A particle in a polyiamond of 17 triangles

·· ·· ·· ▲A ·· ·· ·· ··
·· ▼B ▲C ▼D ▲E ·· ·· ··
▼F ▲G ▼H ▲I ▼J ▲K ▼L ▲M
·· ▼N ·· ▼O ·· ▼P ·· ▼Q

These equilateral triangles of side 1 are joined along their common edges. Bound the lowest eigenvalue λ₁ of the continuum −∇² with hard walls. Where is the particle?

Bounds are rounded outwards (lower ones down, upper ones up), and the tabulated levels μ are rounded down. Gaps come from the printed bounds.

The area is 17√3/4, so Faber–Krahn gives λ₁ ≥ 2.468. Along the three lattice directions, chord lengths ℓ are at most (4, 3, 3) in H; (4, 3, 2) in G, I, J and K; (3, 3, 2) in C and D. Each chord costs at least π²/ℓ², |∇ψ|² is 2/3 of the three squared derivatives' sum, and no triangle, listed or not, has a smaller Σ1/ℓ² than the first, so λ₁ ≥ (2π²/3)(1/16 + 1/9 + 1/9) ≥ 1.873.

Crouzeix–Raviart functions are linear on each triangle and match only at edge midpoints. Their lowest level μ obeys μu = 16u − 4s, where s sums u over the other edges of an edge's two triangles. By Collatz–Wielandt, the largest s/u for any positive u on the 17 inner edges bounds μ from below:

edge | u | s | s/u ≤
AD | 39 | 73 + 54 = 127 | 3.257
BC | 51 | 73 + 93 = 166 | 3.255
CD | 73 | 39 + 51 + 93 + 54 = 237 | 3.247
CH | 93 | 51 + 73 + 81 + 98 = 303 | 3.259
DE | 54 | 39 + 73 + 64 = 176 | 3.260
EJ | 64 | 54 + 88 + 67 = 209 | 3.266
FG | 36 | 81 + 36 = 117 | 3.250
GH | 81 | 93 + 36 + 36 + 98 = 263 | 3.247
GN | 36 | 36 + 81 = 117 | 3.250
HI | 98 | 93 + 81 + 88 + 57 = 319 | 3.256
IJ | 88 | 64 + 98 + 57 + 67 = 286 | 3.250
IO | 57 | 98 + 88 = 186 | 3.264
JK | 67 | 64 + 88 + 34 + 31 = 217 | 3.239
KL | 34 | 67 + 31 + 12 = 110 | 3.236
KP | 31 | 67 + 34 = 101 | 3.259
LM | 12 | 34 + 4 = 38 | 3.167
MQ | 4 | 12 | 3.000

So μ ≥ 16 − 4×209/64 = 47/16, from EJ. Liu's bound 1/λ₁ ≤ 1/μ + (0.1893h)² allows for what such functions miss on triangles of side h. With h = 1 it gives λ₁ ≥ 2.657. From above, take a continuous piecewise linear ψ with these values on the lattice with h = 1/2, where dots lie on the wall:

                 ·
               ·   ·
     ·   ·   ·   6   ·
       ·   7  14  12   ·
 ·   ·   ·  15  19  12   ·   ·   ·
   ·   2   8  15  14   7   2   1   ·
     ·   2   ·   7   ·   2   ·   0   ·
       ·   ·   ·   ·   ·   ·   ·   ·
         ·       ·       ·       ·

With Σψ² = 1755 and Σψψ′ = 3737 over neighbouring pairs, λ₁ ≤ 32(5265 − 3737)/(5265 + 3737) ≤ 5.432. On finer meshes, the same two methods give:

h | edges | μ | lower | upper | gap/upper | time
1/2 | 85 | 3.881 | 3.750 | 5.422 | 31% | 10 ms
1/4 | 374 | 4.244 | 4.204 | 4.799 | 12% | 20 ms
1/8 | 1564 | 4.389 | 4.378 | 4.604 | 4.9% | 40 ms
1/16 | 6392 | 4.448 | 4.445 | 4.535 | 2.0% | 0.3 s (also bounding λ₂ to λ₅)

Given λ₂ ≥ 9.13 from the last mesh, Lehmann–Goerisch with 2285 quartic functions narrows this to 4.48925 ≤ λ₁ ≤ 4.48965.

From the largest down, the probabilities in the best trial state, and in brackets those of the Crouzeix–Raviart eigenvector at h = 1 (both uncertified), are H 19.9% (20.2%), I 17.8% (16.8%), C 16.2% (13.5%), J 15.5% (13.2%), D 12.5% (8.0%), E 9.4% (5.7%), G 3.2% (7.4%), K 2.4% (5.2%), O 1.0% (2.7%), B 0.8% (2.1%), A 0.5% (1.2%), L 0.2% (1.0%) and the other five together 0.6% (3.0%).